An image state outside a dielectric in a parallel magnetic field

The image charge is 0.5, and its plane lies β = 1 behind the wall, so v = 0.125/(z + 1). In atomic units H = −½ d²/dz² + V on the continuum z > 0, with a hard wall at 0 and V = −v + 0.000002z², for B = 0.002 and an orbit centred on the wall. Enclose E, the second level.

Bounds are rounded outwards (lower ones down, upper ones up), and coefficients so as to lower each tangent and raise the parabola. Gaps and percentages come from the printed numbers.

Near 0, v ≈ 0.125 − 0.125z, and far out v ≈ 0.125/z − 0.125/z². Since V ≥ −0.125/z, the Coulomb level with one node, n = 2, gives E ≥ −0.125²/(2·2²) = −1/512. V is convex in 1/z, so it lies above its tangent at z = 23, 0.002956 − 0.1635/z. Hence E ≥ 0.002956 − 0.1635²/(2·2²) ≥ −0.000386. V is concave in z², so it lies below the parabola −0.00489 + 0.00000317z² that touches at z = 37. Its frequency is ω = √0.00000634, so E ≤ −0.00489 + 3.5ω ≤ 0.003923.

Some values, each from the unrounded v:
z | z·v | V | tangent | parabola
1 | 0.0625 | −0.0625 | −0.161 | −0.00489
3 | 0.0938 | −0.0312 | −0.0515 | −0.00486
8 | 0.111 | −0.0138 | −0.0175 | −0.00469
20 | 0.119 | −0.00515 | −0.00522 | −0.00362
30 | 0.121 | −0.00223 | −0.00249 | −0.00204
50 | 0.123 | 0.00255 | −3.14e-4 | 0.00304
80 | 0.123 | 0.0113 | 9.12e-4 | 0.0154
200 | 0.124 | 0.0794 | 0.00214 | 0.122

Temple's E ≥ ⟨H⟩ − variance/(ρ − ⟨H⟩) needs a floor ρ under all but two levels. The tangent at z = 33, with n = 3, gives 0.006425 − 0.2616²/(2·3²) ≥ 0.002623. Counting nodes in a staircase below V gives ρ = 0.00638.

Lehmann's and Ritz's bounds from z (1 + αz)exp(−αz), with a geometric sequence of α chosen afresh in each row. The moments (uncertified) are Ritz's, and the variance is that of the mixture with the highest Temple bound. Gaps are relative to the last ⟨v⟩.
functions | first α | ratio | ⟨z⟩ | ⟨v⟩ | variance | lower | upper | gap/⟨v⟩ | seconds, given the α
2 | 0.11 | 1.2 | 31.3 | 0.00612 | 2.4e-6 | 0.00130 | 0.00184 | 0.096 | 0.02
3 | 0.076 | 1.2 | 32.9 | 0.00550 | 1.9e-6 | 0.00142 | 0.00177 | 0.062 | 0.02
4 | 0.1 | 1.5 | 33.4 | 0.00552 | 8.5e-7 | 0.00162 | 0.00181 | 0.034 | 0.02
6 | 0.1 | 1.2 | 32.0 | 0.00563 | 1.7e-7 | 0.001677 | 0.001712 | 0.0062 | 0.03
9 | 0.09 | 1.2 | 32.0 | 0.00563 | 1.8e-8 | 0.0017051 | 0.0017087 | 6.4e-4 | 0.04
13 | 0.08 | 1.2 | 32.0 | 0.00563 | 2.5e-10 | 0.001708550 | 0.001708603 | 9.4e-6 | 0.06
18 | 0.05 | 1.2 | 32.0 | 0.00563 | 5.7e-11 | 0.001708590 | 0.001708602 | 2.1e-6 | 0.08

So 0.001708590 ≤ E ≤ 0.001708602. Half of the variance comes from z < 7.4 with two functions, and from z < 81 with 18. Relative to ⟨v⟩, the earlier lower bounds fall short of the best upper one by 65% (Coulomb) and 37% (tangent).

Some low levels:
level | tangent | parabola | lower | upper
1 | −0.0062 | −0.00246 | −0.0052566 | −0.0052560
2 | −0.000386 | 0.003923 | 0.0017085 | 0.0017087
3 | 0.002623 | 0.008602 | 0.0065481 | 0.0065514
4 | 0.00513 | 0.01296 | 0.011000 | 0.011024